Local-energy lower bounds in the singlet M = 0⁻ sector of charges −1, −1, +3/2 with masses 1, 1, 3 in a plane

Particles 1, 2 and 3 have charges −1, −1, +3/2 and masses 1, 1, 3, and move in a continuous plane, with 1/r potentials. The first two are identical, with spin ½. With ħ = 1,
H = p₁²/2 + p₂²/2 + p₃²/6 − 1.5/r₁ − 1.5/r₂ + 1/r₁₂,
where r₁ and r₂ are measured from particle 3 and p₃ = −p₁ − p₂.
The singlet M = 0⁻ sector has angular momentum 0, odd parity under reflection and symmetry in the positions of 1 and 2. It has no s orbitals, so its continuum starts at E∞ = −0.375, the 2p energy of the pair (1, 3), whose reduced mass is 0.75. Bound the bottom E₁ of its spectrum from below without knowing any higher level, with gaps relative to the binding energy B = E∞ − E₁.

Bounds and the final range are rounded outwards (lower ends down, upper ends up). Gaps come from the printed numbers.

Barta's inequality. Every function of the sector is A times a function of r₁, r₂, r₁₂, with A = x₁y₂ − y₁x₂. Exchange symmetry forces a node on r₁ = r₂. Take φ = N exp(−S) with N = A(r₂² − r₁²), which needn't be normalizable. Writing ψ = φf gives ⟨H⟩ = ∫ |φ|² Σᵢ|∇ᵢf|²/(2mᵢ) + ⟨Hφ/φ⟩, so E₁ is at least the infimum of the local energy Hφ/φ = V + Σᵢ(ΔᵢS − |∇ᵢS|² + 2∇ᵢS·∇ᵢN/N)/(2mᵢ), as the kinetic energy annihilates N. The poles of the potential V cancel if S's slope in each distance is exactly that pair's reduced mass times its attraction, divided by ½ (in a plane) plus the order of N's zero where that pair meets, here 0.75 × 1.5/1.5 and −0.5 × 1/2.5. That gives S₀ = 0.75r₁ + 0.75r₂ − 0.2r₁₂ and, with θᵢ the angle at particle i,
Hφ/φ = −0.79 + 0.15 cos θ₁ + 0.15 cos θ₂ − 0.1875 cos θ₃ + (2 + 0.5 cos θ₃)/(r₁ + r₂),
whose last term is positive and vanishes far out. The rest is least on a straight line, since a stationary triangle would need all three cosines' coefficients to share a strict sign. With particle 1, 2 or 3 in the middle it is −0.9775, −0.9775 or −0.3025, so E₁ ≥ −0.9775. Dropping the repulsion and p₃² gives −0.68, which is better. From above, 142 Hylleraas terms give E₁ ≤ −0.401018, which sets the scale B ≈ 0.02602.

Cubic corrections. Take S = S₀ + P/(ℓ² + r₁² + r₂²) with ℓ = 10, where the cubic P leaves those slopes unchanged wherever two particles meet. Hφ/φ is concave in P, so the best P solves a convex problem. Its terms were dropped one at a time, always the one least missed on a sample of triangles. The table admits them in the reverse order, and gives the best bound so far:
term added | E₁ ≥ | gap/B
(r₁ + r₂)(r₁r₂ − r₁₂²) | −0.77 | 14
(r₁³ + r₂³) | −0.549 | 5.7
r₁₂² | −0.517 | 4.5
r₁₂³ | −0.4994 | 3.8
[r₁r₂(r₁ + r₂ − r₁₂) + r₁₂(r₁² + r₂²)/2] | −0.4852 | 3.2
(r₁² + r₂²) | −0.4835 | 3.2
With all the terms, ℓ = 2 gives −0.52, ℓ = 4 gives −0.507 and ℓ = 40 gives −0.546.

Certificates. Clearing denominators turns Hφ/φ − E into a polynomial of degree 12, and its Bernstein coefficients are checked to be nonnegative on boxes of size and shape that cover all triangles, however large. With P's coefficients rounded, which can cost a little,
P = −0.19(r₁ + r₂)(r₁r₂ − r₁₂²) proves E₁ ≥ −0.77;
P = −0.27(r₁³ + r₂³) − 0.13(r₁ + r₂)(r₁r₂ − r₁₂²) proves E₁ ≥ −0.549;
P = 0.74r₁₂² − 0.55(r₁³ + r₂³) − 0.13r₁₂³ − 0.24(r₁ + r₂)(r₁r₂ − r₁₂²) + 0.14[r₁r₂(r₁ + r₂ − r₁₂) + r₁₂(r₁² + r₂²)/2] proves E₁ ≥ −0.4875. On a few triangles, the local energy of S₀ compares as follows with that for the last P, whose three parts use the unrounded slopes:
r₁, r₂, r₁₂ | Hφ/φ for S₀ | S's three slopes | V | terms linear in S | quadratic term | Hφ/φ
3, 6, 3 | −0.700 | 0.640, 0.404, −0.0999 | −0.4167 | 0.4573 | −0.5018 | −0.4612
3, 6, 6 | −0.432 | 0.660, 0.426, −0.0525 | −0.5833 | 0.5441 | −0.4094 | −0.4486
3, 15, 12 | −0.839 | 0.726, 0.130, 0.0256 | −0.517 | 0.524 | −0.379 | −0.372
6, 9, 12 | −0.384 | 0.574, 0.324, 0.0241 | −0.33333 | 0.16266 | −0.29131 | −0.46198
12, 15, 3 | −0.885 | 0.473, 0.299, −0.114 | 0.108 | −0.082 | −0.288 | −0.262
18, 24, 30 | −0.532 | 0.490, 0.225, 0.101 | −0.1125 | 0.0250 | −0.2517 | −0.3392

What holds the cubic bound down at ℓ = 10. The dual optimum (uncertified) is a distribution over the triangles where Hφ/φ is least, here with r₁ ≤ r₂. Each row merges nearby triangles and shows the heaviest:
weight | r₁, r₂, r₁₂
36% | 12.4, 39.5, 49.8
34% | infinitely large, as ≈ 0 : 1.00 : 1.00 (flat)
19% | 1.29, 6.43, 5.14 (flat)
11% | 6.6, 6.9, 12.1
< 1% | all others

Higher degrees. Take S = S₀ + P/(ℓ² + r₁² + r₂²)ⁿ, with P of degree 2n + 1 and ℓ from a coarse scan:
n | coefficients | ℓ | E₁ ≥ | gap/B | seconds
1 | 6 | 10 | −0.4835 | 3.2 | 0.3
2 | 23 | 20 | −0.40687 | 0.22 | 2
3 | 55 | 10 | −0.40207 | 0.040 | 10
4 | 106 | 10 | −0.401153 | 0.0052 | 50
So −0.401153 ≤ E₁ ≤ −0.401018. The binding energy lies between 0.026018 and 0.026153.